Choosing N-representability conditions beyond P, Q and G: 6 electrons in 8 orbitals of dicarbon monoxide

Dicarbon monoxide (C₂O, SMILES [C]=C=O, with its heavy atoms numbered from the left). It lies along z. Bond lengths in Å: C1–C2 1.32; C2–O 1.16. We keep 6 electrons in 8 localized ROHF/def2-SVP orbitals of the triplet, and freeze the other 14. Filled in the mean field: 1 = πy(C2–O), 2 = sp(C1). Half filled: 3 = px(C1) + px(C2) − px(O), 4 = py(C1) + py(C2) − py(O). Empty: 5 = πy*(C1–C2–O), 6 = outer sp(C1), 7 = outer πy(C1–C2), 8 = outer πx(C1–C2). Outer orbitals lie beyond the valence shells.

H = Σ h_pq E_pq + ½ Σ (pq|rs)(E_pq E_rs − δ_qr E_ps), where E_pq = a_p†a_q + b_p†b_q, and a and b annihilate up and down electrons. Our bounds are for this finite model, defined by these rounded integrals, with h_pq = h_qp, (pq|rs) = (qp|rs) = (rs|pq) and all others zero. Repulsion integrals under 15 were replaced by their mean field. All energies are in millihartree.
h11 = −2335, h22 = −2368, h33 = −2307, h44 = −2270, h55 = −1998, h66 = −1323, h77 = −1355, h88 = −1322, h14 = −85, h15 = −6, h17 = 122, h26 = 355, h38 = 321, h45 = −78, h47 = 286, h57 = 93
(11|11) = 620, (11|22) = 209, (11|33) = 324, (11|44) = 338, (11|55) = 436, (11|66) = 186, (11|77) = 269, (11|88) = 236, (22|22) = 621, (22|33) = 427, (22|44) = 427, (22|55) = 377, (22|66) = 494, (22|77) = 378, (22|88) = 407, (33|33) = 453, (33|44) = 417, (33|55) = 407, (33|66) = 352, (33|77) = 363, (33|88) = 395, (44|44) = 453, (44|55) = 434, (44|66) = 352, (44|77) = 388, (44|88) = 368, (55|55) = 492, (55|66) = 313, (55|77) = 371, (55|88) = 342, (66|66) = 434, (66|77) = 329, (66|88) = 355, (77|77) = 363, (77|88) = 339, (88|88) = 385
(14|14) = 67, (15|15) = 90, (23|23) = 48, (24|24) = 48, (25|25) = 41, (26|26) = 100, (28|28) = 17, (34|34) = 18, (38|38) = 67, (45|45) = 120, (47|47) = 62, (57|57) = 43, (67|67) = 33, (68|68) = 41, (78|78) = 15
(11|14) = −94, (11|15) = 60, (11|17) = −34, (11|26) = −19, (11|38) = −36, (11|45) = −128, (11|47) = −26, (22|14) = 53, (22|17) = −20, (22|26) = −144, (22|38) = −84, (22|45) = 137, (22|47) = −78, (22|57) = −51, (33|14) = 33, (33|15) = −18, (33|17) = −29, (33|26) = −86, (33|38) = −90, (33|45) = 39, (33|47) = −79, (33|57) = −25, (44|14) = 38, (44|15) = −18, (44|17) = −31, (44|26) = −87, (44|38) = −84, (44|45) = 49, (44|47) = −85, (44|57) = −30, (55|14) = 22, (55|15) = −40, (55|17) = −44, (55|26) = −73, (55|38) = −80, (55|45) = −27, (55|47) = −83, (66|14) = 41, (66|26) = −91, (66|38) = −56, (66|45) = 103, (66|47) = −52, (66|57) = −36, (77|14) = 47, (77|15) = −34, (77|17) = −20, (77|26) = −62, (77|38) = −63, (77|45) = 46, (77|47) = −60, (77|57) = −20, (88|14) = 44, (88|15) = −26, (88|17) = −20, (88|26) = −69, (88|38) = −66, (88|45) = 61, (88|47) = −63, (88|57) = −27
(14|15) = −67, (14|38) = −16, (14|45) = 35, (14|47) = −22, (15|47) = 17, (15|57) = −27, (17|47) = 18, (23|68) = 36, (24|25) = 42, (24|67) = 33, (25|67) = 29, (26|38) = 54, (26|45) = −50, (26|47) = 50, (26|57) = 37, (38|45) = −23, (38|47) = 50, (38|57) = 19, (45|47) = −26, (45|57) = −48, (47|57) = 20

How cheaply can we bound the energy E of the lowest triplet to within 0.5? The variational 2-RDM (two-electron reduced density matrix) lower bound, or bootstrap, is a semidefinite program. Its unknowns are the one- and two-body moments (expectation values), and it minimizes ⟨H⟩ under conditions that the true state meets. The moments that it finds, the minimizer, need not be those of any state. They can be taken real, and averaged over spin rotations and the changes of orbitals' signs that leave H unchanged. For an open shell, averaging over rotations makes the program smaller but the bound weaker. We start with the sum rules ⟨N⟩ = 6, ⟨E_pq N⟩ = 6⟨E_pq⟩ and ⟨S²⟩ = 2, and with ⟨O†O⟩ ≥ 0 for every O that removes two electrons (the P condition), adds two (Q) or moves one (G). At each step we try further conditions, going on to larger ones, up to a limit, if none gains much. We shortlist them by their results, and from that list keep the cheapest that meets the target, or else the cheapest that gains at least two thirds as much as the best.

For orbital 1, say, α1 = a1†a1, β1 = b1†b1, α1′ = 1 − α1, n1 = E11, m1 = 2 − n1, q1 = n1 − 1, S1 is its spin, and z1, s1 and d1 project on zero, single and double occupation. A configuration lists the number of electrons in each orbital. The upper bound comes from a trial state, here the lowest triplet eigenvector, at −8675.22. Its main configurations, with their weights rounded down, are 22110000 96.4%, 02112000 0.55%, 12111000 0.50%, 12120000 0.44%, 02121000 0.41%, 20121000 0.34%. Numbers are computed in floating point unless they are called proved. Proved bounds are rounded outwards. Unproved energies and gains can be off by 1 in their last digit, as we round them so that they add up. Working uses the printed numbers, an expectation value given without working uses the unrounded moments, and a 0 may be a small number rounded.

Step 1. P, Q and G give −8689.71, which leaves a gap of 14.49. We show a few of the moments, rounded, in units of 10⁻³. We mostly pick ones that differ a lot from the trial state's, or that a test below depends on.
moment | meaning | trial state | minimizer
d5 | πy*(C1–C2–O) doubly occupied | 7 | 17
m2 | holes in sp(C1) | 23 | 51
m1m2 | holes in πy(C2–O) times holes in sp(C1) | 1 | 35
S1·S3 | spin correlation of πy(C2–O) and orbital 3 | 2 | 9
S2·S3 | spin correlation of sp(C1) and orbital 3 | 0 | 9
S4·S5 | spin correlation of orbital 4 and πy*(C1–C2–O) | −4 | −14
E54 | an electron from orbital 4 to πy*(C1–C2–O) | −11 | −20
Against the trial state, the minimizer changes the terms of H that move no electrons by +23.7. Among the others, it saves most on moving an electron from orbital 4 to πy*(C1–C2–O) (−6.6), then two electrons from sp(C1) to orbital 4 and πy*(C1–C2–O) (−4.5), then an electron from πy(C2–O) to πy*(C1–C2–O) (−3.4).

Erdahl's T1 condition is ⟨O†O + OO†⟩ ≥ 0 for any sum O of products of three annihilators. The three-body terms cancel. T2 is like T1, but for products of a creator followed by two annihilators. The negative eigenvalues of the whole T1 matrix, over spin orbitals, add up to −261 in those units, with most weight on products of the orbitals 125 (10%), 145 (9%), 445 (6%) and 245 (6%). Those of T2 add up to −1146, led by 2†15 (5%), 5†25 (5%), 5†45 (5%) and 5†15 (4%).

To find the numbered tests, we scan thousands of simple inequalities at the minimizer, and pick a few that it breaks, favouring short ones with a large estimated gain. For contrast, we sometimes add one that it meets.

(1) While orbital 3 holds one electron, the other orbitals have spin ½ or 3/2, to make 1 in all. Then S3·S = ½(S² + S3² − (S − S3)²) is 1 or −½. So S3·S ≤ s3.
⟨S3·S⟩ = ⟨¾ s3 + S1·S3 + S2·S3 + S3·S4 + S3·S5 + S3·S6 + S3·S7 + S3·S8⟩ = ¾(991) + 9 + 9 + 244 + 4 + 4 + 0 + (−3) ≈ 1010
⟨s3 − S3·S⟩ = 991 − 1010 = −19, which is impossible. The trial state gives 0.

(2) An odd number of electrons in orbital 4 leaves a net spin. With Y = q4 and T = S4 + 2 S5, Y + 2Tz is odd, so its square is at least 1, and averaging over rotations gives 3Y² + 4T² ≥ 3.
⟨Y²⟩ = ⟨1 − s4⟩ = 1000 − 978 = 22
⟨T²⟩ = ⟨¾ s4 + 3 s5 + 4 S4·S5⟩ = ¾(978) + 3(3) + 4(−14) = 686.5
⟨3Y² + 4T² − 3⟩ = 3(22) + 4(686.5) − 3000 = −188, which is impossible. The trial state gives 133. Mixing in 188/321 ≈ 59% of the trial state would repair it, so alone it can close at most that much of the gap.

Braces limit O to some orbitals. Three sets in braces give the orbitals for each of O's three factors. Doublet or quartet limits O to that spin. We can ask that a few orbitals have a positive reduced density matrix, with only the electron numbers and spins that the other orbitals can complete. Its higher moments are new unknowns, shared with any other condition on those orbitals. Three-positivity is ⟨O†O⟩ ≥ 0 for every O with terms of degree one and three, with the three-body moments as new unknowns.
A condition's cost is its number of Lagrange multipliers: one for an equation or inequality, and r(r + 1)/2 for each spin block with r rows, which makes 6304 for P, Q and G. Its least eigenvalue is that of its matrix at the current minimizer, in the moments' units, with a row for each distinct product of operators. Its gain is the rise in the bound when we add it and solve again. A density matrix has a row for each allowed state. Higher moments are chosen to make the least eigenvalue as large as possible, even where kept conditions share them.
To search for good orbitals for a type of condition, we estimate the gains of many choices, solve with up to three of the most promising, and list the best. Other candidates may just take the orbitals of a numbered test. In all we solve with 13 conditions, and list 9.
condition | cost | least eigenvalue | gain
(2) alone | 1 | – | 1.10
(1) alone | 1 | – | 1.10
(1) for every choice of orbitals | 8 | – | 1.47
(2) for every choice of orbitals | 56 | – | 1.12
T1 on {1,4,5,7} | 220 | −6.4 | 2.20
T2 on {1,4,5}†{1,4}{1,5} | 276 | −12 | 3.32
density matrix of {1,2,4,5} | 879 | −0.33 | 7.65
doublet T2 on {1,2,4,5}†{1,5}{1,2,4} | 990 | −8.3 | 2.75
three-positivity on {1,4,5} | 1094 | −12 | 4.26
We keep the density matrix of {1,2,4,5}, and the gap falls to 6.84.

Step 2. The unit is now 10⁻⁴.
moment | meaning | trial state | minimizer
m2 | holes in sp(C1) | 229 | 363
z2 | sp(C1) empty | 84 | 123
S2·S3 | spin correlation of sp(C1) and orbital 3 | 1 | 83
E62E54 | electrons from sp(C1) to outer sp(C1) and from orbital 4 to πy*(C1–C2–O) | 712 | 942
E73E84 | electrons from orbital 3 to outer πy(C1–C2) and from orbital 4 to outer πx(C1–C2) | 292 | 529

The negative eigenvalues of T1 add up to −968, led by 236 (7%), 346 (6%), 127 (6%) and 234 (6%). Those of T2 add up to −3700, led by 2†23 (4%), 7†47 (2%), 1†14 (2%) and 1†34 (2%).

(3) W = S2·S6 − 3 S2·S3 vanishes unless sp(C1) has an unpaired electron. If only orbital 6 has one too, W ≥ −¾, and if only 3 has, W ≥ −¾. If both have, W is −½ in the quartet and ½ ± ½√13 in the doublets. So, rounding down, W ≥ −(11/8) s2.
⟨(11/8) s2 + S2·S6 − 3 S2·S3⟩ = (11/8)(117) + (−66) − 3(83) ≈ −154, which is impossible. The trial state gives 34.

(4) The spin of orbital 3 can couple to sp(C1) only while that holds one electron, and S2·S3 is −¾ in a singlet and ¼ in a triplet. So S2·S3 ≤ ¼ s2.
⟨¼ s2 − S2·S3⟩ = ¼(117) − 83 ≈ −54, which is impossible. The trial state gives 13.9.

(5) Let T = S3 + S7 + S8, the spin of orbital 3, outer πy(C1–C2) and outer πx(C1–C2), and X = s3 − s7 − s8. If just 3 is singly occupied, X = 1 and a spin is left over, so T² ≥ ¾. Otherwise X ≤ 0. So T² ≥ ¾X.
⟨T² − ¾X⟩ = ⟨(3/2) s7 + (3/2) s8 + 2 S3·S7 + 2 S3·S8 + 2 S7·S8⟩ = (3/2)(12) + (3/2)(29) + 2(−1) + 2(−28) + 2(7) = 17.5, so it holds. The trial state gives 109.

(6) An odd number of electrons in orbital 3 leaves a net spin. With Y = q3 and T = 2 S2 − S3 + 2 S6, Y + 2Tz is odd, so 3Y² + 4T² ≥ 3.
⟨Y²⟩ = ⟨1 − s3⟩ = 10000 − 9911 = 89
⟨T²⟩ = ⟨3 s2 + ¾ s3 + 3 s6 − 4 S2·S3 + 8 S2·S6 − 4 S3·S6⟩ = 3(117) + ¾(9911) + 3(90) − 4(83) + 8(−66) − 4(−11) ≈ 7238
⟨3Y² + 4T² − 3⟩ = 3(89) + 4(7238) − 30000 = −781, which is impossible. The trial state gives 6.

We solve with 19 conditions, and list 12. From a long list like this one we also drop some at random, but never the best of all.
condition | cost | least eigenvalue | gain
density matrix of {2,3} | 15 | −27 | 0.37
(4) for every choice of orbitals | 56 | – | 0.49
density matrix of {2,3,6} | 104 | −6.7 | 0.60
(6) for every choice of orbitals | 168 | – | 0.14
(3) for every choice of orbitals | 336 | – | 0.43
density matrix of {2,3,6,8} | 879 | −1.9 | 1.08
doublet T2 on {1,2,6}†{2,3,4}{3,4,6} | 903 | −67 | 0.64
three-positivity on {1,4,5} | 1094 | 0.41 | 0.00
density matrices of {1,2,3,6} and {2,3,6,8} | 1758 | −1.9 | 1.25
T1 on {1,2,4,5,6,7} | 2695 | −38 | 0.87
T2 on {1,2,3,4,5,7}†{3,4}{2,3,4,6} | 3093 | −66 | 0.45
quartet T2 on {6,7,8}†{1,3,4,5,6,7,8}{2,3,4,5,6,7,8} | 3570 | −12 | 0.23
The last addition has cut the gain of three-positivity on {1,4,5} from 4.26 to 0.00. We keep the density matrix of {2,3,6,8}, and the gap falls to 5.76.

Step 3.
moment | meaning | trial state | minimizer
d7 | outer πy(C1–C2) doubly occupied | 1 | 20
m2 | holes in sp(C1) | 229 | 299
s3 | orbital 3 singly occupied | 9969 | 9906
S4·S7 | spin correlation of orbital 4 and outer πy(C1–C2) | −2 | −21
E73E84 | electrons from orbital 3 to outer πy(C1–C2) and from orbital 4 to outer πx(C1–C2) | 292 | 507

The negative eigenvalues of T1 add up to −756, led by 135 (7%), 127 (6%), 134 (6%) and 234 (6%). Those of T2 add up to −3117, led by 7†47 (3%), 1†13 (3%), 5†34 (2%) and 4†15 (2%).

(7) This tests the amplitude for moving an electron from orbital 4 to outer πy(C1–C2) with the T2 operators u = b7†a4a7, v = b1†a1a7, w = b5†a5a7 and x = b8†a4a8, writing (u,v) for ⟨u†v + vu†⟩.
(u,u) = ⟨α4α7β7′ + α4′α7′β7⟩ = ⟨½ n7 − d7 + ⅔ S4·S7⟩ = ½(52) − 20 + ⅔(−21) = −8, which is already impossible
(v,v) = ⟨α1β1′α7 + α1′β1α7′⟩ = ⟨½ m1 − z1 + ⅔ S1·S7⟩ = ½(338) − 112 + ⅔(−3) = 55
(w,w) = ⟨α5β5′α7 + α5′β5α7′⟩ = ⟨½ n5 − d5 + ⅔ S5·S7⟩ = ½(337) − 90 + ⅔(−12) = 70.5
(x,x) = ⟨α4α8β8′ + α4′α8′β8⟩ = ⟨½ n8 − d8 + ⅔ S4·S8⟩ = ½(45) − 2 + ⅔(−6) = 16.5
(u,v) = ⟨−a1†b7†b1a4⟩ = ⟨⅙ E74m1 − ⅓ E71E14⟩ = ⅙(45) − ⅓(−1) ≈ 7.8
(u,w) = ⟨−a5†b7†b5a4⟩ = ⟨−⅙ E74n5 − ⅓ E54E75⟩ = −⅙(15) − ⅓(36) = −14.5
(u,x) = ⟨−a7†b8†b7a8⟩ = ⟨⅔ S7·S8⟩ = ⅔(7) ≈ 4.7
(v,w) = ⟨−a1†b5†b1a5⟩ = ⟨⅔ S1·S5⟩ = ⅔(1) ≈ 0.7
(v,x) = 0
(w,x) = 0
For O = 5u − v + w − x, (O,O) = 25(−8) + 55 + 70.5 + 16.5 − 10(7.8) + 10(−14.5) − 10(4.7) − 2(0.7) + 2(0) − 2(0) ≈ −329, which is impossible. The trial state gives 386.

(8) The spin of outer πy(C1–C2) can't pair fully with orbital 4 and πy*(C1–C2–O) at once. They have spin j ≤ 1, and its product with a spin ½ is at least −(j + 1)/2. So S7·(S4 + S5) ≥ −s7.
⟨s7 + S4·S7 + S5·S7⟩ = 11 + (−21) + (−12) = −22, which is impossible. The trial state gives 28.7.

We solve with 13 conditions, and list 10.
condition | cost | least eigenvalue | gain
(7) with any coefficients | 10 | −13 | 0.19
density matrix of {4,5,7} | 104 | −0.88 | 0.21
(8) for every choice of orbitals | 168 | – | 0.10
three-positivity on {1,4,7} | 1094 | −9.8 | 0.17
T2 on {1,4,5,7}†{1,3,7}{1,4,5} | 2874 | −50 | 0.52
doublet T2 on {1,3,4,5,7}†{1,3,4,5}{1,3,4,5} | 3240 | −76 | 0.35
quartet T2 on {1,2,4,5,6,7} | 4095 | −18 | 0.73
T1 on {1,2,4,5}{1,3,4,6}{2,3,4,5,7} | 4566 | −44 | 1.17
three-positivity on {1,4,5,7} | 5732 | −25 | 1.14
T1 on {1,2,3,4,5,6,7} | 6958 | −46 | 1.45
We keep T1 on {1,2,4,5}{1,3,4,6}{2,3,4,5,7}, and the gap falls to 4.59.

Step 4.
moment | meaning | trial state | minimizer
m2 | holes in sp(C1) | 229 | 305
s3 | orbital 3 singly occupied | 9969 | 9902
z1 | πy(C2–O) empty | 99 | 108
S1·S3 | spin correlation of πy(C2–O) and orbital 3 | 24 | 54
E83E74 | electrons from orbital 3 to outer πx(C1–C2) and from orbital 4 to outer πy(C1–C2) | −295 | −541
Against the trial state, the minimizer changes the terms of H that move no electrons by +7.1. Among the others, it saves most on moving two electrons from orbitals 3 and 4 to outer πy(C1–C2) and outer πx(C1–C2) (−2.5), then two electrons from sp(C1) and orbital 4 to πy*(C1–C2–O) and outer sp(C1) (−1.7), then an electron from orbital 4 to πy*(C1–C2–O) (−0.9).

The negative eigenvalues of T1 add up to −142, led by 226 (12%), 135 (11%), 227 (8%) and 228 (8%). Those of T2 add up to −1299, led by 1†13 (5%), 7†47 (4%), 4†15 (3%) and 7†27 (3%).

(9) The spin of orbital 3 can couple to πy(C2–O) only while that holds one electron. So S1·S3 ≤ ¼ s1.
⟨¼ s1 − S1·S3⟩ = ¼(129) − 54 = −21.75, which is impossible. The trial state gives 2.7.

(10) Let T = S3 + S8, the spin of orbital 3 and outer πx(C1–C2), and R = S − T. They must couple to spin 1, so T·S = ½(S² + T² − R²) is 0 if T² = 0, and otherwise has these ranges: T² = ¾, −½ to 1; T² = 2, −1 to 2. So 4 T² − 3 T·S ≥ 0.
⟨T²⟩ = ⟨¾ s3 + ¾ s8 + 2 S3·S8⟩ = ¾(9902) + ¾(43) + 2(−19) ≈ 7421
⟨T·R⟩ = ⟨S1·S3 + S2·S3 + S3·S4 + S3·S5 + S3·S6 + S3·S7 + S1·S8 + S2·S8 + S4·S8 + S5·S8 + S6·S8 + S7·S8⟩ = 54 + 8 + 2440 + 28 + 0 + 0 + 7 + 1 + (−3) + 1 + (−1) + 7 = 2542
With T·S = T² + T·R, ⟨4 T² − 3 T·S⟩ = ⟨T² − 3 T·R⟩ = 7421 − 3(2542) = −205, which is impossible. The trial state gives 0.5.

T2′ extends T2 by letting each of its two squares add its own single annihilators, on any of the same orbitals, to O.
We solve with 16 conditions, and list 12.
condition | cost | least eigenvalue | gain
(10) alone | 1 | – | 0.42
(9) alone | 1 | – | 0.05
(10) for every choice of orbitals | 28 | – | 0.68
(9) for every choice of orbitals | 56 | – | 0.06
density matrices of {1,3,4}, {1,4,7}, {4,5,7} and {5,7,8} | 416 | −2.9 | 0.24
three-positivity on {4,5,7} | 1094 | −3.7 | 0.09
T1 on {1,2,3,4,5,6,7} | 6958 | −8.1 | 0.28
T2 on {1,4,5,6,7}†{1,2,5,7}{1,2,4,5,7} | 8535 | −13 | 0.39
T2′ on {1,2,4,5,6} | 10455 | −25 | 0.72
T2 on {1,3,4,5,7,8}†{3,5,7,8}{1,3,4,7,8} | 20961 | −45 | 0.49
three-positivity on {1,2,4,5,6} | 21330 | −22 | 1.27
T2 on {1,2,4,5,6,7}†{1,2,4,5,6}{1,2,3,4,5,6,7} | 43845 | −20 | 0.96
We keep three-positivity on {1,2,4,5,6}, and the gap falls to 3.32.

Step 5.
moment | meaning | trial state | minimizer
d7 | outer πy(C1–C2) doubly occupied | 1 | 13
s3 | orbital 3 singly occupied | 9969 | 9925
S1·S3 | spin correlation of πy(C2–O) and orbital 3 | 24 | 56
S4·S7 | spin correlation of orbital 4 and outer πy(C1–C2) | −2 | −19
E73E84 | electrons from orbital 3 to outer πy(C1–C2) and from orbital 4 to outer πx(C1–C2) | 292 | 507

The negative eigenvalues of T1 add up to −146, led by 226 (9%), 135 (8%), 345 (6%) and 228 (6%). Those of T2 add up to −1050, led by 1†13 (6%), 7†47 (5%), 7†27 (4%) and 5†17 (3%).

(11) W = S4·S7 − S7·S8 vanishes unless outer πy(C1–C2) has an unpaired electron. If only orbital 4 has one too, W ≥ −¾, and if only 8 has, W ≥ −¼. If both have, W is 0 in the quartet and ±½√3 in the doublets. So, rounding down, W ≥ −⅞ s7.
⟨⅞ s7 + S4·S7 − S7·S8⟩ = ⅞(18) + (−19) − 7 = −10.25, which is impossible. The trial state gives 23.8.

condition | cost | least eigenvalue | gain
density matrix of {4,7,8} | 104 | −0.44 | 0.06
all of T1 | 15792 | −13 | 0.36
three-positivity on {1,3,4,5,7} | 21330 | −27 | 0.85
T2 on {1,2,4,5,6,7}†{1,2,4,5,6}{1,2,3,4,5,6,7} | 43845 | −21 | 0.41
doublet T2 on {1,2,3,4,5,6,7}†{1,2,3,7,8}{3,4,5,6,7} | 52003 | −47 | 0.42
We keep three-positivity on {1,3,4,5,7}, and the gap falls to 2.47.

Step 6.
moment | meaning | trial state | minimizer
m2 | holes in sp(C1) | 229 | 279
s3 | orbital 3 singly occupied | 9969 | 9933
S3·S8 | spin correlation of orbital 3 and outer πx(C1–C2) | 0 | −15
E41E83 | electrons from πy(C2–O) to orbital 4 and from orbital 3 to outer πx(C1–C2) | 141 | 349
E83E74 | electrons from orbital 3 to outer πx(C1–C2) and from orbital 4 to outer πy(C1–C2) | −295 | −489

The negative eigenvalues of T2 add up to −296, led by 7†27 (4%), 6†27 (4%), 6†26 (4%) and 7†46 (3%).

We solve with 5 conditions, and list 4.
condition | cost | least eigenvalue | gain
density matrix of {3,4,7,8} | 879 | −0.11 | 0.17
doublet T2 on {1,2,3,4,5,6,7}†{1,2,3,7,8}{3,4,5,6,7} | 52003 | −3.9 | 0.08
doublet T2 on {1,2,4,6,7,8}†{1,2,4,6,8}{1,2,3,4,5,6,7} | 52650 | −6.7 | 0.11
T2 on {1,2,4,5,6,7,8}†{1,2,3,4,7}{1,2,3,4,6,8} | 57456 | −9.6 | 0.14
We keep the density matrix of {3,4,7,8}, and the gap falls to 2.30.

Step 7.
moment | meaning | trial state | minimizer
m2 | holes in sp(C1) | 229 | 281
q3 | excess electrons in orbital 3 | −31 | −7
s3 | orbital 3 singly occupied | 9969 | 9930
E41E83 | electrons from πy(C2–O) to orbital 4 and from orbital 3 to outer πx(C1–C2) | 141 | 341
E83E74 | electrons from orbital 3 to outer πx(C1–C2) and from orbital 4 to outer πy(C1–C2) | −295 | −412
Against the trial state, the minimizer changes the terms of H that move no electrons by +4.09. Among the others, it saves most on moving two electrons from orbitals 3 and 4 to outer πy(C1–C2) and outer πx(C1–C2) (−1.17), then two electrons from πy(C2–O) and orbital 3 to orbital 4 and outer πx(C1–C2) (−0.64), then an electron from orbital 4 to πy*(C1–C2–O) (−0.42).

The negative eigenvalues of T2 add up to −222, led by 6†26 (6%), 6†27 (5%), 7†26 (4%) and 7†27 (4%).

We solve with 5 conditions, and list 4.
condition | cost | least eigenvalue | gain
density matrix of {2,4,6,7} | 879 | −0.16 | 0.12
three-positivity on {2,4,5,6,7} | 21330 | −4.6 | 0.44
T2 on {1,2,4,5,6,7} | 27531 | −10 | 0.16
T2 on {1,2,4,5,6,7,8}†{1,2,3,4,7}{1,2,3,4,6,8} | 57456 | −7.9 | 0.08
We keep three-positivity on {2,4,5,6,7}, and the gap falls to 1.86.

In one more step we solve with 6 conditions, but the one that we would keep narrows the gap by only 5%. We stop without it.

These seven additions cost 71193, and fall short of the target. Leaving out each addition in turn would lose 0.07, 0.66, 0.00, 0.37, 0.68, 0.08 and 0.44. For comparison, P, Q and G would leave 6.87 with all of T1 at a cost of 15792, or 0.59 with all of T2′ at a cost of 164856.

For the member of the multiplet with Sz = S, which S₊ annihilates, instead of the average over rotations, P, Q and G alone would cost 18200 and leave an energy gap of 3.12.

For the conditions that we kept, the Lagrange multipliers write H as a constant plus terms with nonnegative expectation values (a sum-of-squares certificate, too long to print). Rounding them and the trial state, checking in exact arithmetic and rounding the result outwards proves −8677.09 ≤ E ≤ −8675.22.
Evaluating the certificate in the trial state shows where the remaining gap is, rounded so as to add up: 0.13 in P, 0.03 in Q, 0.59 in G, 0.08 in the density matrix of {1,2,4,5}, 0.22 in the density matrix of {2,3,6,8}, 0.18 in three-positivity on {1,2,4,5,6}, 0.26 in three-positivity on {1,3,4,5,7}, 0.13 in the density matrix of {3,4,7,8} and 0.24 in three-positivity on {2,4,5,6,7}. The other condition has under 0.01.